Three-index conditions on a few orbitals: arsine (AsH₃), (8e, 7o)

The model geometry is C3v, with these bond lengths in Å: each As–H 1.52. Angle: H1–As–H2 92°. H is the Coulomb Hamiltonian of 8 electrons in the 7 natural orbitals of a ¹A′ CASSCF/def2-SVP solution, with 14 inner orbitals (10 a′, 4 a″) kept full. This finite model is defined by its integrals in double precision, and its lower bounds say nothing about the continuum.

Orbitals (Cs labels; main atomic weights):
1 (a′): on As; As 4s 78%, H 1s 15%
2 (a′): σ(As–H); As 4p 68%, H 1s 31%
3 (a′): σ(As–H1); As 4p 45%, H1 1s 36%
4 (a″): σ(As–H2, As–H3); H2/H3 1s 53%, As 4p 45%
5 (a′): σ*(As–H1); As 4p 54%, H1 1s 30%
6 (a″): σ*(As–H2, As–H3); As 4p 54%, H2/H3 1s 45%
7 (a′): σ*(As–H); H 1s 49%, As 4p 26%

The determinant Φ with occupations |2222000⟩ lies at −2235.6498 hartree. E is H's lowest singlet eigenvalue, in millihartree (mEh) from there, and −E will be called the correlation energy. On which orbitals must T1 and T2′ be imposed to mend the DQG lower bound?

Energy bounds are rounded outwards (lower ones down, upper ones up). The gaps and percentages that follow come from the printed numbers.

⟨H⟩ is linear in the one- and two-electron density matrices (the moments), so its minimum under conditions that every state obeys is a lower bound, here certified in interval arithmetic. The minimizing moments are called the optimum. With annihilators a, occupations n = a†a and their total N, ⟨B†B⟩ ≥ 0 for any linear combination B of monomials aa (D), a†a† (Q) or a†a (G). For aaa (T1) or a†aa (T2), the three-electron terms cancel in ⟨B†B + BB†⟩ ≥ 0. T2′ is ⟨B†B + CC†⟩ ≥ 0, where C is of type a†aa and B adds single annihilators to it. The moments are spin-invariant, and obey the sum rules ⟨X(N − 8)⟩ = ⟨XS_z⟩ = 0 for X = 1 or a†a.

Full CI (260 ¹A′ functions) gives a state Ψ with the leading weights |2222000⟩ 0.955, |2202200⟩ 0.0060, |2220020⟩ 0.0060, |2112101⟩ 0.0044, |2121011⟩ 0.0044, |2211110⟩ 0.0031 and occupations 1.994, 1.977, 1.969, 1.969, 0.034, 0.034, 0.024. Ψ proves E ≤ −52.4621 and is numerically exact, so a lower bound's gap to that is its own slack. DQG gives E ≥ −58.14 in 0.08 s, a gap of 5.6779 mEh, or 11% of the correlation energy.

Restricted to k orbitals, T1 and T2′ are matrices with one row for each operator, or k(2k² − k + 1) spin-adapted rows. The DQG optimum, with (uncertified) occupations 1.990, 1.975, 1.966, 1.966, 0.039, 0.039, 0.024, violates them by over 10⁻⁵ on 2 of the 21 pairs, 14 of the 35 triples and 30 of the 35 quadruples of orbitals. An eigenvalue is the least value of a condition's mean square over B with coefficients of norm 1. Each line below adds the conditions on one of the most violated sets to DQG, or on all sets of a size at once, as separate matrices.
orbitals | rows | lowest eigenvalue | E ≥ | DQG gap closed
{1,2} | 14 | −0.00082 | −58.13 | 0.2%
{5,7} | 14 | −0.00020 | −58.13 | 0.2%
{4,5,7} | 48 | −0.0017 | −58.11 | 0.5%
{1,2,3} | 48 | −0.0014 | −58.07 | 1.2%
{2,3,4} | 48 | −0.0013 | −58.10 | 0.7%
{1,3,5,7} | 116 | −0.0039 | −57.55 | 10%
{1,2,5,7} | 116 | −0.0033 | −57.79 | 6.2%
{1,2,3,5} | 116 | −0.0026 | −57.73 | 7.2%
{1,2,3,7} | 116 | −0.0025 | −57.83 | 5.5%
all pairs | 294 | – | −58.12 | 0.4%
all triples | 1680 | – | −57.76 | 6.7%
all quadruples | 4060 | – | −56.53 | 28%

Now grow the best of those quadruples, 1 [on As], 3 [σ(As–H1)], 5 [σ*(As–H1)] and 7 [σ*(As–H)], by adding each time the orbital that exposes the lowest eigenvalue. The DQG optimum violates T1 on the set. Take B₁ = a₃↑a₁↓a₁↑, B₂ = a₇↓a₇↑a₃↑, B₃ = a₅↓a₅↑a₃↑ and B₄ = a₇↓a₅↑a₁↑ (braces are anticommutators).
rounded mean of | Ψ | DQG
{B₁†, B₁} = n₁↑n₁↓n₃↑ + (1−n₁↑)(1−n₁↓)(1−n₃↑) = 1 − n₁↑ − n₁↓ − n₃↑ + n₁↑n₁↓ + n₁↑n₃↑ + n₁↓n₃↑ | 0.980821 | 0.980459
{B₂†, B₂} = n₃↑n₇↑n₇↓ + (1−n₃↑)(1−n₇↑)(1−n₇↓) | 0.012500 | 0.012772
{B₃†, B₃} = n₃↑n₅↑n₅↓ + (1−n₃↑)(1−n₅↑)(1−n₅↓) | 0.007157 | 0.005323
{B₄†, B₄} = n₁↑n₅↑n₇↓ + (1−n₁↑)(1−n₅↑)(1−n₇↓) | 0.004815 | 0.005146
{B₁†, B₂} = [n₃↑ + (1−n₃↑)]a†₁↑a†₁↓a₇↓a₇↑ = a†₁↑a†₁↓a₇↓a₇↑ | −0.009774 | −0.006345
{B₁†, B₃} = [n₃↑ + (1−n₃↑)]a†₁↑a†₁↓a₅↓a₅↑ = a†₁↑a†₁↓a₅↓a₅↑ | −0.027289 | −0.044011
{B₁†, B₄} = [n₁↑ + (1−n₁↑)]a†₁↓a†₃↑a₇↓a₅↑ = a†₁↓a†₃↑a₇↓a₅↑ | 0.010367 | 0.020869
{B₂†, B₃} = [n₃↑ + (1−n₃↑)]a†₇↑a†₇↓a₅↓a₅↑ = a†₇↑a†₇↓a₅↓a₅↑ | 0.004735 | 0.005989
{B₂†, B₄} = [n₇↓ + (1−n₇↓)]a†₃↑a†₇↑a₅↑a₁↑ = a†₃↑a†₇↑a₅↑a₁↑ | −0.001721 | −0.003280
{B₃†, B₄} = [n₅↑ + (1−n₅↑)]a†₃↑a†₅↓a₇↓a₁↑ = a†₃↑a†₅↓a₇↓a₁↑ | −0.000055 | −0.000563
For B = B₁ − 11B₂ + 19B₃ − 9B₄, the last column gives ⟨B†B + BB†⟩ = 0.980459 + 121×0.012772 + 361×0.005323 + 81×0.005146 + 22×0.006345 − 38×0.044011 − 18×0.020869 − 418×0.005989 − 198×0.003280 + 342×0.000563 = −0.004466, against 2.157275 in Ψ.
The DQG optimum violates T2′ on the set. Take B₁ = a†₅↓a₇↑a₅↑ and B₂ = a†₇↓a₇↑a₅↑.
rounded mean of | Ψ | DQG
{B₁†, B₁} = n₅↑(1−n₅↓)n₇↑ + (1−n₅↑)n₅↓(1−n₇↑) = n₅↓ − n₅↑n₅↓ + n₅↑n₇↑ − n₅↓n₇↑ | 0.00277 | 0.00396
{B₂†, B₂} = n₅↑n₇↑(1−n₇↓) + (1−n₅↑)(1−n₇↑)n₇↓ | 0.00363 | 0.00112
{B₁†, B₂} = −[n₅↑n₇↑ − (1−n₅↑)(1−n₇↑)]a†₇↓a₅↓ = (1 − n₅↑ − n₇↑)a†₇↓a₅↓ | 0.00284 | 0.00235
In the last column the cross term's size exceeds the Cauchy–Schwarz limit √(0.00396×0.00112) = 0.00211. For B = B₁ − 2B₂, ⟨B†B + BB†⟩ = 0.00396 + 4×0.00112 − 4×0.00235 = −0.00096, against 0.00593 in Ψ. With 116 rows on {1,3,5,7} (0.1 s), E ≥ −57.55: 10% of the DQG gap is closed.

Adding orbital 2, 4 or 6 would expose an eigenvalue of −0.0038, −0.0010 or −0.0025, so 2 [σ(As–H)] is next. The previous optimum violates T1 on the enlarged set. Take B₁ = a₇↑a₃↑a₂↑ and B₂ = a₅↑a₃↑a₂↑.
rounded mean of | Ψ | optimum
{B₁†, B₁} = n₂↑n₃↑n₇↑ + (1−n₂↑)(1−n₃↑)(1−n₇↑) = 1 − n₂↑ − n₃↑ − n₇↑ + n₂↑n₃↑ + n₂↑n₇↑ + n₃↑n₇↑ | 0.0044 | 0.0024
{B₂†, B₂} = n₂↑n₃↑n₅↑ + (1−n₂↑)(1−n₃↑)(1−n₅↑) | 0.0036 | 0.0013
{B₁†, B₂} = [n₂↑n₃↑ − (1−n₂↑)(1−n₃↑)]a†₇↑a₅↑ = −(1 − n₂↑ − n₃↑)a†₇↑a₅↑ | 0.0029 | 0.0024
In the last column the cross term's size exceeds the Cauchy–Schwarz limit √(0.0024×0.0013) = 0.0018. For B = B₁ − B₂, ⟨B†B + BB†⟩ = 0.0024 + 0.0013 − 2×0.0024 = −0.0011, against 0.0022 in Ψ.
The previous optimum violates T2′ on the enlarged set. Take B₁ = a†₂↓a₇↑a₁↑ and B₂ = a†₁↓a₇↑a₁↑.
rounded mean of | Ψ | optimum
{B₁†, B₁} = n₁↑(1−n₂↓)n₇↑ + (1−n₁↑)n₂↓(1−n₇↑) = n₂↓ − n₁↑n₂↓ + n₁↑n₇↑ − n₂↓n₇↑ | 0.0055 | 0.0063
{B₂†, B₂} = n₁↑(1−n₁↓)n₇↑ + (1−n₁↑)n₁↓(1−n₇↑) | 0.0011 | 0.0013
{B₁†, B₂} = −[n₁↑n₇↑ − (1−n₁↑)(1−n₇↑)]a†₁↓a₂↓ = (1 − n₁↑ − n₇↑)a†₁↓a₂↓ | −0.0020 | −0.0034
In the last column the cross term's size exceeds the Cauchy–Schwarz limit √(0.0063×0.0013) = 0.0029. For B = B₁ + 2B₂, ⟨B†B + BB†⟩ = 0.0063 + 4×0.0013 − 4×0.0034 = −0.0021, against 0.0019 in Ψ. With 230 rows on {1,2,3,5,7} (0.3 s), E ≥ −56.07: 36% of the DQG gap is closed.

Adding orbital 4 or 6 would expose an eigenvalue of −0.0033 or −0.0041, so 6 [σ*(As–H2, As–H3)] is next. The previous optimum violates T2′ on the enlarged set. Take B₁ = a†₆↓a₆↑a₅↑ and B₂ = a†₇↓a₇↑a₅↑.
rounded mean of | Ψ | optimum
{B₁†, B₁} = n₅↑n₆↑(1−n₆↓) + (1−n₅↑)(1−n₆↑)n₆↓ = n₆↓ + n₅↑n₆↑ − n₅↑n₆↓ − n₆↑n₆↓ | 0.00362 | 0.00297
{B₂†, B₂} = n₅↑n₇↑(1−n₇↓) + (1−n₅↑)(1−n₇↑)n₇↓ | 0.00363 | 0.00168
{B₁†, B₂} = [n₅↑ + (1−n₅↑)]a†₆↑a†₇↓a₇↑a₆↓ = a†₆↑a†₇↓a₇↑a₆↓ | −0.00357 | −0.00235
In the last column the cross term's size exceeds the Cauchy–Schwarz limit √(0.00297×0.00168) = 0.00223. For B = 2B₁ + 3B₂, ⟨B†B + BB†⟩ = 4×0.00297 + 9×0.00168 − 12×0.00235 = −0.00120, against 0.00431 in Ψ. With 402 rows on {1,2,3,5,6,7} (0.5 s), E ≥ −54.87: 58% of the DQG gap is closed.

Orbital 4 [σ(As–H2, As–H3)] comes last. The previous optimum violates T1 on the enlarged set. Take B₁ = a₆↑a₅↑a₄↑ and B₂ = a₇↑a₅↑a₃↑.
rounded mean of | Ψ | optimum
{B₁†, B₁} = n₄↑n₅↑n₆↑ + (1−n₄↑)(1−n₅↑)(1−n₆↑) = 1 − n₄↑ − n₅↑ − n₆↑ + n₄↑n₅↑ + n₄↑n₆↑ + n₅↑n₆↑ | 0.0038 | 0.0030
{B₂†, B₂} = n₃↑n₅↑n₇↑ + (1−n₃↑)(1−n₅↑)(1−n₇↑) | 0.0025 | 0.0013
{B₁†, B₂} = [n₅↑ + (1−n₅↑)]a†₄↑a†₆↑a₇↑a₃↑ = a†₄↑a†₆↑a₇↑a₃↑ | −0.0029 | −0.0027
In the last column the cross term's size exceeds the Cauchy–Schwarz limit √(0.0030×0.0013) = 0.0020. For B = B₁ + B₂, ⟨B†B + BB†⟩ = 0.0030 + 0.0013 − 2×0.0027 = −0.0011, against 0.0005 in Ψ.
The previous optimum violates T2′ on the enlarged set. Take B₁ = a†₃↓a₄↑a₂↑, B₂ = a†₄↓a₃↑a₂↑ and B₃ = a†₃↓a₄↑a₃↑.
rounded mean of | Ψ | optimum
{B₁†, B₁} = n₂↑(1−n₃↓)n₄↑ + (1−n₂↑)n₃↓(1−n₄↑) = n₃↓ − n₂↑n₃↓ + n₂↑n₄↑ − n₃↓n₄↑ | 0.00931 | 0.00845
{B₂†, B₂} = n₂↑n₃↑(1−n₄↓) + (1−n₂↑)(1−n₃↑)n₄↓ | 0.00931 | 0.00729
{B₃†, B₃} = n₃↑(1−n₃↓)n₄↑ + (1−n₃↑)n₃↓(1−n₄↑) | 0.00364 | 0.00369
{B₁†, B₂} = −[n₂↑ + (1−n₂↑)]a†₄↑a†₄↓a₃↓a₃↑ = −a†₄↑a†₄↓a₃↓a₃↑ | −0.00361 | −0.00373
{B₁†, B₃} = [(1−n₃↓)n₄↑ − n₃↓(1−n₄↑)]a†₂↑a₃↑ = −(n₃↓ − n₄↑)a†₂↑a₃↑ | −0.00293 | −0.00348
{B₂†, B₃} = [n₃↑ + (1−n₃↑)]a†₂↑a†₃↓a₄↓a₄↑ = a†₂↑a†₃↓a₄↓a₄↑ | −0.00293 | −0.00283
For B = B₁ + B₂ + 2B₃, the last column gives ⟨B†B + BB†⟩ = 0.00845 + 0.00729 + 4×0.00369 − 2×0.00373 − 4×0.00348 − 4×0.00283 = −0.00220, against 0.00252 in Ψ. With 644 rows on {1,2,3,4,5,6,7} (1.3 s), E ≥ −52.5011: 99.3% of the DQG gap is closed, and 0.0390 mEh (0.074% of the correlation energy) is left.

Leaving one orbital out loses part of the full gain, from DQG to T1 and T2′ on all orbitals:
orbital | occupation in Ψ | E ≥ | share of the full gain lost
1 [on As] | 1.994 | −56.32 | 68%
2 [σ(As–H)] | 1.977 | −55.49 | 53%
3 [σ(As–H1)] | 1.969 | −55.42 | 52%
4 [σ(As–H2, As–H3)] | 1.969 | −54.87 | 42%
5 [σ*(As–H1)] | 0.034 | −55.56 | 54%
6 [σ*(As–H2, As–H3)] | 0.034 | −54.87 | 42%
7 [σ*(As–H)] | 0.024 | −55.52 | 54%

So 6 of the 7 orbitals, with 62% of the rows, bring 58% of what all 7 gain.